The best shape of cluster for the Hubbard model on the two-leg ladder with flux π at n = 1

Spin-½ electrons move on an infinite one-dimensional lattice with sites A and B in each cell. Each cell's bonds, with the far end's cell offset in brackets, are of two types:
  α: A–A(1), with t = 1; B–B(1), with t = −1
  β (rungs): A–B, with t = 1
Each site has three bonds.

  H = −Σ_bonds t T_ij + Σ_sites (U/2) q_i²,

with T_ij = Σ_σ (c†_iσ c_jσ + h.c.) and q_i = n_i − 1. Here U = 6. There is n = 1 electron per site, and e is the ground-state energy per site.

Which of these clusters of six sites gives the highest lower bound on e? Sites are named by position, so B1 is site B of cell 1.
  (a) A0 B0 A1 A2 A3 A4
  (b) A0 A1 B1 B2 B3 B4
  (c) A0 A1 A2 B2 B3 B4
  (d) A0 A1 A2 B2 A3 A4
  (e) A0 B0 A1 A2 A3 B3
  (f) A0 B0 A1 A2 B2 A3
  (g) A0 A1 B1 A2 B2 A3
  (h) A0 A1 B1 A2 B2 B3
  (i) A0 B0 A1 B1 A2 B2

Bounds are rounded outwards (lower ones down, upper ones up). Gaps come from the printed numbers.

Averaging a ground state over the lattice's symmetries keeps its energy and gives equivalent terms equal means. All sites are equivalent. Symmetries may change signs of c, so within a type a hopping on a bond of opposite t counts with a minus sign. So if a cluster operator h has the same total coefficient, for each type of term, as one cell of H, then 2e = ⟨h⟩, which is at least the lowest level λ of h over all sectors of particle number and Sᶻ. Particle–hole symmetry makes a chemical potential unnecessary. A cluster's means refer to the lowest state of h, or to a mixture if there are several. A cell has two α bonds and one β bond, so with the sites numbered as listed, equal weights are:
cluster | bonds | shape | weight of a bond (α, β) | of a site
(a) | α 13 34 45 56, β 12 | path | 1/2, 1 | 1/3
(b) | α 12 34 45 56, β 23 | path | 1/2, 1 | 1/3
(c) | α 12 23 45 56, β 34 | path | 1/2, 1 | 1/3
(d) | α 12 23 35 56, β 34 | tree | 1/2, 1 | 1/3
(e) | α 13 34 45, β 12 56 | path | 2/3, 1/2 | 1/3
(f) | α 13 34 46, β 12 45 | tree | 2/3, 1/2 | 1/3
(g) | α 12 24 35 46, β 23 45 | 4-ring, two dangling sites | 1/2, 1/2 | 1/3
(h) | α 12 24 35 56, β 23 45 | 4-ring, two dangling sites | 1/2, 1/2 | 1/3
(i) | α 13 24 35 46, β 12 34 56 | two 4-rings | 1/2, 1/3 | 1/3

Upper bounds come from trial states. Uncorrelated sites, filled at random so as to minimize just the on-site terms, have energy 0. A Hartree–Fock state in a doubled cell (local spins up to 0.41, hardly any net spin) gives e ≤ −0.4907. Matrix-product states of bond dimension 16, 40 and 100 give e ≤ −0.6261, −0.6380 and −0.6385. A gap is the distance from a lower bound to −0.6385, relative to the energy 0.6385 gained over the uncorrelated sites.

N lists the particle numbers in one optimal mixture, with uncertified probabilities.
cluster | equal weights | optimized weights | gap | N | seconds
(a) | −1.1646 | −0.9664 | 51% | 5 (0.06), 6 (0.88), 7 (0.06) | 0.6
(b) | −1.0747 | −0.9196 | 44% | 5 (0.016), 6 (0.968), 7 (0.016) | 0.5
(c) | −1.1482 | −0.9175 | 44% | 6 | 0.5
(d) | −1.1451 | −0.7575 | 19% | 5 (0.114), 6 (0.772), 7 (0.114) | 0.5
(e) | −1.0178 | −0.9538 | 49% | 6 | 0.3
(f) | −0.9553 | −0.7632 | 20% | 5 (0.04), 6 (0.92), 7 (0.04) | 0.8
(g) | −0.8830 | −0.7195 | 13% | 6 | 0.3
(h) | −0.8458 | −0.7278 | 14% | 6 | 0.6
(i) | −0.8420 | −0.7208 | 13% | 6 | 0.4

Cluster (g) is best after optimization, while with equal weights (i) is best. More bonds do not settle it: (i) has 7, against 6 in (g). Reweighting helps (d) most, by 0.3876.

The weights of (a) round to
  h = −1.19 T_13 − 0.52 T_34 − 0.26 T_45 − 0.03 T_56 − T_12 + 3.33 q_1² + 0.31 q_2² + 1.49 q_3² + 0.78 q_4² + 0.1 q_5² − 0.01 q_6².
With 0, 1, 2, … electrons the lowest levels are about 6.00, 1.86, −0.38, −1.28, −1.81, −1.928, −1.934, −1.928, −1.81, −1.28, −0.38, 1.86, 6.00. The proved minimum gives e ≥ −1.9338/2 = −0.9669. A separate certificate, not shown, has less rounded coefficients, and its own minimum over all particle numbers gives −0.9664.

The weights of (i) round to
  h = −(T_13 + T_35)/2 + (T_24 + T_46)/2 − 0.04(T_12 + T_56)/2 − 0.96 T_34 + 0.33(q_1² + q_5²)/2 + 0.33(q_2² + q_6²)/2 + 2.67 q_3² + 2.67 q_4².
The levels are about 6.00, 2.23, −0.34, −0.80, −1.23, −1.35, −1.442, −1.35, −1.23, −0.80, −0.34, 2.23, 6.00. The proved minimum gives e ≥ −1.4416/2 = −0.7208.

For (g), h is the sum over rows of the coefficient times the average of the operators.
operators | equal share | mean at equal shares (uncertified) | optimized coefficient, rounded
T_ij on α bonds, total −2:
  T_12, T_46 | 1/2 | 1.04 | −0.95
  T_24 | 1/4 | 0.84 | −1.01
  −T_35 | 1/4 | 1.25 | −0.04
q_i², total 6:
  q_1², q_6² | 1/3 | 0.12 | 0.2
  q_2², q_4² | 1/3 | 0.26 | 5.37
  q_3², q_5² | 1/3 | 0.22 | 0.43
The terms that leave no choice add −(T_23 + T_45)/2.
The levels are about 6.00, 2.18, −0.40, −0.85, −1.25, −1.36, −1.439, −1.36, −1.25, −0.85, −0.40, 2.18, 6.00. The proved minimum gives e ≥ −1.4390/2 = −0.7195. Equal weights let ⟨−T_35⟩ exceed ⟨T_24⟩ by 0.41, and the optimum brings both to about 0.87.

The gap 0.0810 of (g) splits among the terms of H by the difference of their uncertified means (each T as on the first bond of its type):
term | coefficient per site | mean in the bound | in the best trial state | part of the gap
T_ij on α bonds | −1 | 0.8719 | 0.7251 | 0.147
T_ij on β bonds | −0.5 | 0.8895 | 0.9836 | −0.047
q_i² | 3 | 0.1991 | 0.1928 | −0.019

Two shapes can share H, each adding its own λ. Pairing (g) with (i) gives −0.7194, and pairing it with (a), (b), (c), (d), (e), (f) or (h) gains nothing at this precision.

Result: −0.7194 ≤ e ≤ −0.6385, a gap of 13%. The lower bound comes from pairing (g) with (i), by a separate certificate that is not shown. The best mean-field energy found, −0.4907, is too high by 0.1478 to 0.2287.

With U tripled, the optimized bounds become (a) −0.3633, (b) −0.3507, (c) −0.3503, (d) −0.2553, (e) −0.3592, (f) −0.2587, (g) −0.2380, (h) −0.2426 and (i) −0.2386, so the lead is unchanged.